Which solvable potential comes closest to a charge with two screening lengths?

In the continuum in three dimensions, H = −½∇² + V(r) in atomic units, with V(r) = −(30e^(−r) + 2e^(−4r))/r. With n radial nodes, bound the levels (n = 0, ℓ = 0), (n = 0, ℓ = 1), (n = 0, ℓ = 2) and (n = 1, ℓ = 1) by pointwise comparison with solvable potentials. Errors, in brackets, are relative to the binding energy.

Bounds are rounded outwards (lower ones down, upper ones up). Errors and the gap come from the printed numbers.

Let U be V plus the centrifugal term. If U − W ≥ c everywhere, min–max puts each level above c plus W's level, and U − W ≤ c puts it below. Each c is proved in interval arithmetic, for rounded parameters. Only some of the forms tried are listed. On each side the last is the best, leaving aside any that barely improves on a simpler one. Errors are measured from the middle of the node count's interval.

For n = 0, ℓ = 0, U = −(30e^(−r) + 2e^(−4r))/r, and a validated node count gives −475.3819 < E < −475.3818.
- The Coulomb form, W = ½[s(s − 1)/r² − b/r], has the level ½[−b²/(2n + 2s)²]. With s = 1 and b = 64: W = −32/r and U − W ≥ 0, tightest at r = ∞. Adding ½[−(64/2)²] ≈ −512.0 gives E ≥ −512 (7.7%).
- Kratzer, with s = 0.98 and b = 61.6: W = −0.0098/r² − 30.8/r and U − W ≥ 0, tightest at r ≈ 0.016 and ∞. Adding ½[−(61.6/1.96)²] ≈ −493.9 gives E ≥ −494 (3.9%).
- The Eckart form, W = ½[s(s − 1)α²/sinh²(αr) − bα coth(αr)], has the level ½[−b²/(2n + 2s)² − α²(n + s)²] if b > 2α(n + s)². With α = 1.6, s = 1 and b = 64: W = −51.2 coth(1.6r) and U − W ≥ 37.8597, tightest at r ≈ 0.079. Adding ½[−(64/2)² − 1.6²] ≈ −513.2800 gives E ≥ −475.421 (0.0082%).
- The oscillator form, W = ½[s(s − 1)/r² + b²r²], has the level ½[b(4n + 2s + 1)]. With s = 1 and b = 295: W = 43512.5r² and U − W ≤ −634, tightest at r ≈ 0.072. Adding ½[295·3] ≈ 442.5 gives E ≤ −191 (60%).
- Coulomb, with s = 1 and b = 63.9: W = −31.95/r and U − W ≤ 35.553, tightest at r ≈ 0.042. Adding ½[−(63.9/2)²] ≈ −510.401 gives E ≤ −474.84 (0.11%).
- From above, the search found no gain from moving s away from 1 in the Coulomb and oscillator forms.
The gap is 0.12%. This is how far the two best curves lie from U:
r | 0.0089 | 0.021 | 0.042 | 0.074 | 0.12
probability inside r | 2% | 15% | 50% | 85% | 98%
Eckart, below | 0.11 | 0.07 | 0.03 | 0.0007 | 0.03
Coulomb, above | 3.44 | 0.57 | 0.0006 | 0.39 | 1.35

For n = 0, ℓ = 1, U = −(30e^(−r) + 2e^(−4r))/r + 1/r², and a validated node count gives −94.2245 < E < −94.2244.
- Kratzer, with s = 1.8 and b = 51.4: W = 0.72/r² − 25.7/r and U − W ≥ −0.05, tightest at r ≈ 0.092 and ∞. Adding ½[−(51.4/3.6)²] ≈ −101.93 gives E ≥ −102.0 (8.3%).
- Eckart, with α = 1.5, s = 2 and b = 64: W = 2.25/sinh²(1.5r) − 48 coth(1.5r) and U − W ≥ 38.1955, tightest at r ≈ 0.17. Adding ½[−(64/4)² − 3²] ≈ −132.5000 gives E ≥ −94.305 (0.085%).
- Coulomb, with s = 2 and b = 63.2: W = 1/r² − 31.6/r and U − W ≤ 31.297, tightest at r ≈ 0.13. Adding ½[−(63.2/4)²] ≈ −124.820 gives E ≤ −93.52 (0.75%).
- Eckart, with α = 1.1, s = 2 and b = 63.7: W = 1.21/sinh²(1.1r) − 35.035 coth(1.1r) and U − W ≤ 35.333, tightest at r ≈ 0.11. Adding ½[−(63.7/4)² − 2.2²] ≈ −129.2228 gives E ≤ −93.88 (0.37%).

For n = 0, ℓ = 2, U = −(30e^(−r) + 2e^(−4r))/r + 3/r², and a validated node count gives −26.8730 < E < −26.8729.
- Eckart, with α = 1.2, s = 2.98 and b = 62.4: W = 4.248288/sinh²(1.2r) − 37.44 coth(1.2r) and U − W ≥ 34.2811, tightest at r ≈ 0.41. Adding ½[−(62.4/5.96)² − 3.576²] ≈ −61.2022 gives E ≥ −26.922 (0.18%).
- Coulomb, with s = 3 and b = 60.5: W = 3/r² − 30.25/r and U − W ≤ 24.745, tightest at r ≈ 0.30. Adding ½[−(60.5/6)²] ≈ −50.837 gives E ≤ −26.09 (2.9%).
- Eckart, with α = 1, s = 3 and b = 62.3: W = 3/sinh²(r) − 31.15 coth(r) and U − W ≤ 31.824, tightest at r ≈ 0.29. Adding ½[−(62.3/6)² − 3²] ≈ −58.407 gives E ≤ −26.58 (1.1%).

For n = 1, ℓ = 1, U = −(30e^(−r) + 2e^(−4r))/r + 1/r², and a validated node count gives −27.9493 < E < −27.9492.
- Eckart, with α = 1.2, s = 1.99 and b = 63.1: W = 1.418472/sinh²(1.2r) − 37.86 coth(1.2r) and U − W ≥ 34.0634, tightest at r ≈ 0.080 and 0.50. Adding ½[−(63.1/5.98)² − 3.588²] ≈ −62.1075 gives E ≥ −28.045 (0.34%).
- Coulomb, with s = 2 and b = 60.5: W = 1/r² − 30.25/r and U − W ≤ 24.75, tightest at r ≈ 0.30. Adding ½[−(60.5/6)²] ≈ −50.84 gives E ≤ −26.0 (7.0%).
- Eckart, with α = 1, s = 2 and b = 62.3: W = 1/sinh²(r) − 31.15 coth(r) and U − W ≤ 31.168, tightest at r ≈ 0.30 and 6.6. Adding ½[−(62.3/6)² − 3²] ≈ −58.407 gives E ≤ −27.23 (2.6%).

By these comparisons, the step from (n = 1, ℓ = 1) up to (n = 0, ℓ = 2) is between 0.3 and 1.5, which proves their order.